Casimir bounds for Fe₆Cr₂ as a square antiprism

Sites 1, 8 are Cr³⁺ (s = 3/2); sites 2…7 are Fe³⁺ (s = 5/2). H = Σ J Sᵢ·Sⱼ over 16 bonds (model values, cm⁻¹):
J = 30 on 2–3, 3–4, 5–6, 6–7
J = 12 on 1–5, 1–6, 3–8, 4–8
J = 10 on 2–6, 2–7, 3–7, 4–5
J = −4 on 1–2, 1–4, 5–8, 7–8
Bound E₀, the lowest of its 746,496 energies, by splitting H into solvable pieces.

Bounds are rounded outwards (lower ones down, upper ones up). Gaps, the slack and its shares come from the printed numbers.

If H is a sum of pieces, E₀ is at least the sum of their lowest eigenvalues. S(A) sums the spins on the sites A, so S(A)² = Σ s(s+1) + 2Σ Sᵢ·Sⱼ. Two such spins of sizes a and b, coupled to c (written a ⊗ b → c), have S(A)·S(B) = [c(c+1) − a(a+1) − b(b+1)]/2. Images are under (1 8)(2 7)(3 6)(4 5).

Minimizing each bond, E₀ ≥ −4×4×(3/2)×(5/2) − 4×12×(3/2)×(5/2 + 1) − 4×30×(5/2)×(5/2 + 1) − 4×10×(5/2)×(5/2 + 1) = −1712. That would need S₃·S(2,4,7,8) = −3×8.75 − 5.25 = −31.5, below its minimum −25.

A star is a site with some of its neighbours. A linear program shares the couplings among stars:
  5 S₃·S(2,4,7,8) ≥ −5×(5/2)×(9 + 1) = −125; likewise S₆·S(1,2,5,7)
  5 S₂·S(3,6,7) ≥ −5×(5/2)×(15/2 + 1) = −106.25; likewise S₇·S(2,3,6)
  5 S₄·S(3,5,8) ≥ −5×(5/2)×(13/2 + 1) = −93.75; likewise S₅·S(1,4,6)
  7 S₁·S(5,6) ≥ −7×(3/2)×(5 + 1) = −63; likewise S₈·S(3,4)
  20 S₃·S(2,4) ≥ −20×(5/2)×(5 + 1) = −300; likewise S₆·S(5,7)
  −4 S₁·S₂ ≥ −4×(3/2)×(5/2) = −15; likewise S₇·S₈
  −4 S₁·S₄ ≥ −4×(3/2)×(5/2) = −15; likewise S₅·S₈
Pairs in several pieces get their full J: 7 + 5 = 12 on 1–5, 1–6; 20 + 2×5 = 30 on 2–3, 3–4; 2×5 = 10 on 2–6, 2–7, 4–5 (and pairs equivalent by symmetry). So E₀ ≥ −2×125 − 2×106.25 − 2×93.75 − 2×63 − 2×300 − 2×15 − 2×15 = −1436. No weights do better: ⟨Sᵢ·Sⱼ⟩ = 3.75 on 1–2, 1–4, 5–8, 7–8; −5.25 on 1–5, 4–8; −3.75 on 1–6, 3–8; −7.75 on 2–3, 6–7; −6.25 on 2–6, 3–7, 4–5; −7.25 on 2–7, 3–4, 5–6 obeys all such inequalities at this energy. But it makes S(2,3,7)² = 26.25 + 2×(−7.75 − 7.25 − 6.25) = −16.25, below its minimum 0.75.

Adding triangles:
  6 S(1,5,6)² ≥ 6×(1/2)×(3/2) = 4.5; likewise S(3,4,8)²
  5 S₂·S(3,6) ≥ −5×(5/2)×(5 + 1) = −75; likewise S₇·S(3,6)
  2.5 S(2,3,7)² ≥ 2.5×(1/2)×(3/2) = 1.875; likewise S(2,6,7)²
  18 S₃·S(2,4) ≥ −18×(5/2)×(5 + 1) = −270; likewise S₆·S(5,7)
  −4 S₁·S₂ ≥ −4×(3/2)×(5/2) = −15; likewise S₇·S₈
  −4 S₁·S₄ ≥ −4×(3/2)×(5/2) = −15; likewise S₅·S₈
  2 S₂·S₃ ≥ −2×(5/2)×(5/2 + 1) = −17.5; likewise S₆·S₇
  10 S₄·S₅ ≥ −10×(5/2)×(5/2 + 1) = −87.5
Pairs in several pieces get their full J: 18 + 2×5 + 2 = 30 on 2–3; 2×5 = 10 on 2–6, 2–7; 18 + 12 = 30 on 3–4 (and pairs equivalent by symmetry). Subtract the squares' s(s+1) terms, 12×3.75 + 39×8.75 = 386.25. So E₀ ≥ 2×4.5 − 2×75 + 2×1.875 − 2×270 − 2×15 − 2×15 − 2×17.5 − 87.5 − 386.25 = −1246. Bicliques such as S(1,3)·S(2,4) gain nothing.

S(A)², S(B)² and S(A)·S(B) commute, so mixed pieces are solvable too, bonded or not:
  −4.5 S(2,7)·S(4,5) + 0.5 S(2,7)² + 5 S(4,5)² is least at 5 ⊗ 2 → 7: −4.5×10 + 0.5×30 + 5×6 = 0
  10 S₃·S(2,4,7) + 2.25 S(2,4,7)² is least at 5/2 ⊗ 11/2 → 3: 10×(−16.25) + 2.25×35.75 = −82.0625 [2 images]
  12 S₃·S(2,4,8) + 2.75 S(2,4,8)² is least at 5/2 ⊗ 9/2 → 2: 12×(−13.75) + 2.75×24.75 = −96.9375 [2 images]
  −5.5 S₂·S(4,8) + 3.25 S(4,8)² is least at 5/2 ⊗ 2 → 9/2: −5.5×5 + 3.25×6 = −8 [2 images]
  8 S₃·S(2,4) ≥ −8×(5/2)×(5 + 1) = −120; likewise S₆·S(5,7)
  −4 S₁·S₂ ≥ −4×(3/2)×(5/2) = −15; likewise S₇·S₈
  −4 S₁·S₄ ≥ −4×(3/2)×(5/2) = −15; likewise S₅·S₈
Pairs in several pieces get their full J: 6.5 + 5.5 = 12 on 1–5; 5.5 − 5.5 = 0 on 1–7; 12 + 10 + 8 = 30 on 2–3, 3–4; 5.5 + 4.5 − 4.5 − 5.5 = 0 on 2–4; 4.5 − 4.5 = 0 on 2–5; 2×4.5 + 1 = 10 on 2–7 (and pairs equivalent by symmetry). Subtract the squares' s(s+1) terms, 42×8.75 + 12×3.75 = 412.5. So E₀ ≥ −2×82.0625 − 2×96.9375 − 2×8 − 2×120 − 2×15 − 2×15 − 412.5 = −1086.5.

Any state's mean energy bounds E₀ from above. A collinear state with 3, 6 down frustrates 1–5, 2–7, 4–5, 4–8 and gives −4×187.5 − 2×62.5 − 2×45 − 4×15 + 2×45 + 2×62.5 = −810. In a coupled state Sᵢ acts as gᵢS(A) (projection theorem), with g = 1 at first. Joining A to B adds the energy K times the product S(A)·S(B), where K = Σ J gᵢgⱼ over the bonds between them:
  Align S(2,4) to 5: g = 1/2.
  Align S(5,7) to 5: g = 1/2.
  S(5,7) with S₆, 5 ⊗ 5/2 → 5/2: product (8.75 − 30 − 8.75)/2 = −15, K = 2×30×(1/2) = 30, energy −450; g scales by (30 − 15)/8.75 = 12/7 and −5/7.
  S(2,4) with S₃, 5 ⊗ 5/2 → 5/2: product (8.75 − 30 − 8.75)/2 = −15, K = 2×30×(1/2) = 30, energy −450; g scales by (30 − 15)/8.75 = 12/7 and −5/7.
  S(5,6,7) with S₈, 5/2 ⊗ 3/2 → 4: product (20 − 8.75 − 3.75)/2 = 3.75, K = −2×4×(6/7) = −48/7, energy −180/7; g scales by (8.75 + 3.75)/20 = 5/8 and 3/8.
  S₁ with S(2,3,4), 3/2 ⊗ 5/2 → 4: product (20 − 3.75 − 8.75)/2 = 3.75, K = −2×4×(6/7) = −48/7, energy −180/7; g scales by (3.75 + 3.75)/20 = 3/8 and 5/8.
  S(1,2,3,4) with S(5,6,7,8), 4 ⊗ 4 → 0: product (0 − 20 − 20)/2 = −20, K = 2×12×(3/8)×(15/28) + 2×12×(−25/56)×(3/8) + 2×10×(−25/56)×(15/28) + 2×10×(15/28)×(15/28) = 345/196, energy −1725/49.
So E₀ ≤ −2×450 − 2×180/7 − 1725/49 = −48345/49, with S = 0.

method | certified E₀ | relative gap to −1014.3
16 bonds | ≥ −1712.0 | 69%
+ 88 stars | ≥ −1436.0 | 42%
+ 8 triangles | ≥ −1246.0 | 23%
+ 10 bicliques | ≥ −1246.0 | 23%
13 pieces as above | ≥ −1086.5 | 7.1%
best mixed pieces found (0.2 s) | ≥ −1076.0 | 6.1%
SDP, ⟨O†O⟩ ≥ 0 for O linear in the spins (16 moments, <0.1 s) | ≥ −1227.2 | 21%
SDP, O quadratic (230 moments, 0.1 s) | ≥ −1022.2 | 0.78%
collinear | ≤ −810.0 | 20%
coupled | ≤ −986.6 | 2.7%
matrix-product state (80 multiplets kept, S = 4, 2 s) | ≤ −1014.3 | 0

Uncertified ⟨Sᵢ·Sⱼ⟩, averaged over images, in the matrix-product state (coupled state in brackets): 3.33 (3.21) on 1–2, 3.39 (3.21) on 1–4, −2.01 (−4.02) on 1–5, −0.17 (3.35) on 1–6, −7.59 (−7.50) on 2–3, −1.56 (4.78) on 2–6, 1.29 (−5.74) on 2–7, −6.51 (−7.50) on 3–4, −4.41 (−5.74) on 4–5. The last split's slack, −1014.3 + 1086.5 = 72.2, divides among its pieces by how far their means in that state (from unrounded correlations) exceed their minima:
piece | mean | minimum | share with images
10 S₃·S(2,4,7) + 2.25 S(2,4,7)² | −73.2 | −82.0625 | 25%
−4.5 S(2,7)·S(4,5) + 0.5 S(2,7)² + 5 S(4,5)² | 16.4 | 0 | 23%
8 S₃·S(2,4) | −112.8 | −120 | 20%
−5.5 S₂·S(4,8) + 3.25 S(4,8)² | −3.0 | −8 | 14%
12 S₃·S(2,4,8) + 2.75 S(2,4,8)² | −93.3 | −96.9375 | 10%
−4 S₁·S₂ | −13.3 | −15 | 5%
−4 S₁·S₄ | −13.5 | −15 | 4%
Rounding makes the shares total 101%.